A sum of squares for the XXZ model on a star with three arms

Each site has a spin ½ with Pauli matrices X, Y, Z, and a string is a product of these. Enclose the lowest eigenvalue E₀ of
  (a) H = 3X₁X₂ + 3Y₁Y₂ + 3X₁X₃ + 3Y₁Y₃ + 3X₁X₄ + 3Y₁Y₄ − 2Z₁Z₂ − 2Z₁Z₃ − 2Z₁Z₄
  (b) H = X₁X₂ + Y₁Y₂ + 3X₁X₃ + 3Y₁Y₃ + 3X₁X₄ + 3Y₁Y₄ + Z₁Z₂ − 3Z₁Z₃ − 3Z₁Z₄

Bounds are rounded outwards (lower ones down, upper ones up). Unless stated otherwise, percentages come from the rounded numbers as printed.

(a) Giving each term its own lowest eigenvalue, E₀ ≥ −24. The aim is to write the energy as a constant plus squares A†A, whose means cannot be negative. H is unchanged by the site permutations (2 3 4) and (2 3). Average the ground state over the group that these generate, and write ≃ between operators that then have equal means. Then H ≃ 9X₁X₂ + 9Y₁Y₂ − 6Z₁Z₂. In A†A, two strings with real coefficients leave a cross term only if they commute, and a relative factor i reverses that. Take
  A₁ = 9Z₁ − 6Z₂ − 3Z₃ + 2Z₄ + 9iY₁X₂ − 3iX₁Y₂ − 8iX₁Y₃ + 2iX₁Y₄
    A₁†A₁ = 288 − 162Z₁Z₂ − 54Z₁Z₃ + 36Z₁Z₄ + 198X₁X₂ + 162Y₁Y₂ + 144Y₁Y₃ − 36Y₁Y₄ + 36Z₂Z₃ − 24Z₂Z₄ − 12Z₃Z₄ + 48X₁X₃ + 8X₁X₄ + 48Y₂Y₃ − 12Y₂Y₄ − 32Y₃Y₄ ≃ 288 − 180Z₁Z₂ + 254X₁X₂ + 270Y₁Y₂ + 4Y₂Y₃
Let W = A₁†A₁, and compare it with the energy term by term:
operator | coefficient in W | in 30H
X₁X₂ | 254 | 270
Y₁Y₂ | 270 | 270
Z₁Z₂ | −180 | −180
Y₂Y₃ | 4 | 0
1 | 288 | 0
So 30H ≃ W − 288 + 16X₁X₂ − 4Y₂Y₃. As ⟨W⟩ ≥ 0 and no string's mean exceeds 1 in size, E₀ ≥ (−288 − 16 − 4)/30 = −154/15 ≥ −10.2667.

For an upper bound, take these blocks side by side (unnormalized, with Z = 1 on ↑):
  |↑↑↑⟩ − 2|↑↑↓⟩ − 2|↑↓↑⟩ + 2|↑↓↓⟩ + 2|↓↑↑⟩ − 2|↓↑↓⟩ − 2|↓↓↑⟩ + |↓↓↓⟩ on sites 1, 2 and 4, with ⟨X₁⟩ = 12/13, ⟨Y₁⟩ = ⟨Z₁⟩ = 0, ⟨X₁X₂⟩ = ⟨X₁X₄⟩ = −12/13, ⟨Y₁Y₂⟩ = ⟨Y₁Y₄⟩ = −4/13, ⟨Z₁Z₂⟩ = ⟨Z₁Z₄⟩ = −3/13
  |↑⟩ − |↓⟩ on site 3, with ⟨X₃⟩ = −1, ⟨Y₃⟩ = ⟨Z₃⟩ = 0
A term's mean is the product of its parts' means in the blocks. This gives ⟨H⟩ = 3·(−12/13) + 3·(−4/13) + 3·(12/13)·(−1) + 3·(−12/13) + 3·(−4/13) − 2·(−3/13) − 2·(−3/13) = −120/13 ≤ −9.2307.

Hence −10.2667 ≤ E₀ ≤ −9.2307, a gap of 11% of the trial energy's depth below the spectrum's mean (at 0). Numerically (uncertified) E₀ ≈ −10.0000, so the upper bound has 74% of the slack.

(b) Term by term, E₀ ≥ −21. H is unchanged by the site permutation (3 4). Average the ground state over the group that this generates, and write ≃ between operators that then have equal means. Then H ≃ X₁X₂ + Y₁Y₂ + 6X₁X₃ + 6Y₁Y₃ + Z₁Z₂ − 6Z₁Z₃. Take
  A₁ = 1 − X₃X₄ − Z₃Z₄ − Y₃Y₄
    A₁² = 4 − 4X₃X₄ − 4Z₃Z₄ − 4Y₃Y₄
  A₂ = 5 + 5Y₁Y₂ + 3Z₂Z₃ − 3X₂X₄
    A₂² = 68 + 50Y₁Y₂ + 30Z₂Z₃ − 30X₂X₄ ≃ 68 + 50Y₁Y₂ + 30Z₂Z₃ − 30X₂X₃
  A₃ = 7X₁ + X₂ + 3X₃ + 2X₄ − iY₁Z₂ + 3iY₁Z₃ + 3iZ₁Y₃ + 2iY₁Z₄ + 2iZ₁Y₄
    A₃†A₃ = 90 + 14X₁X₂ + 60X₁X₃ + 36X₁X₄ + 14Z₁Z₂ − 60Z₁Z₃ + 60Y₁Y₃ − 36Z₁Z₄ + 36Y₁Y₄ + 6X₂X₃ + 4X₂X₄ − 2Y₁Y₂ + 12X₃X₄ − 6Z₂Z₃ − 4Z₂Z₄ + 12Z₃Z₄ + 12Y₃Y₄ ≃ 90 + 14X₁X₂ + 96X₁X₃ + 14Z₁Z₂ − 96Z₁Z₃ + 96Y₁Y₃ + 10X₂X₃ − 2Y₁Y₂ + 12X₃X₄ − 10Z₂Z₃ + 12Z₃Z₄ + 12Y₃Y₄
Let W = 9A₁² + A₂² + 3A₃†A₃:
operator | in W | in 48H
X₁X₂ | 3·14 = 42 | 48
Y₁Y₂ | 50 + 3·(−2) = 44 | 48
X₁X₃ | 3·96 = 288 | 288
Y₁Y₃ | 3·96 = 288 | 288
Z₁Z₂ | 3·14 = 42 | 48
Z₁Z₃ | 3·(−96) = −288 | −288
X₃X₄ | 9·(−4) + 3·12 = 0 | 0
Z₃Z₄ | 9·(−4) + 3·12 = 0 | 0
Y₃Y₄ | 9·(−4) + 3·12 = 0 | 0
Z₂Z₃ | 30 + 3·(−10) = 0 | 0
X₂X₃ | −30 + 3·10 = 0 | 0
1 | 9·4 + 68 + 3·90 = 374 | 0
So 48H ≃ W − 374 + 6X₁X₂ + 4Y₁Y₂ + 6Z₁Z₂. Thus E₀ ≥ (−374 − 6 − 4 − 6)/48 = −65/8 = −8.125.

For an upper bound, start from the uniform mixture with Y₁Y₂ = Y₁Y₃ = Y₁Y₄ = −1. With c = cos θ and s = sin θ, U = exp(iθG/2) has U†PU = cP + i·sPG if P anticommutes with G. Apply U for
  G = X₁Z₂Y₄, c₁ = 24/25, s₁ = −7/25
Only products of the fixed strings have nonzero means in the starting state, so ⟨X₁X₂⟩ = ⟨Z₁Z₂⟩ = s₁ = −7/25, ⟨Y₁Y₂⟩ = −1, ⟨X₁X₃⟩ = ⟨X₁X₄⟩ = ⟨Z₁Z₃⟩ = ⟨Z₁Z₄⟩ = 0, ⟨Y₁Y₃⟩ = ⟨Y₁Y₄⟩ = −c₁ = −24/25. This gives ⟨H⟩ = −7/25 − 1 + 3·(−24/25) + 3·(−24/25) − 7/25 = −7.32.

Hence −8.125 ≤ E₀ ≤ −7.32, a gap of 11% of the trial energy's depth below the spectrum's mean (at 0). Numerically E₀ ≈ −7.8489, so the upper bound has 66% of the slack. Of the unrounded lower bound's slack in the ground state, in shares rounded to add up, the squares in turn hold 0%, 39%, 22%, and the leftover terms 39%, on average over the degenerate ground states.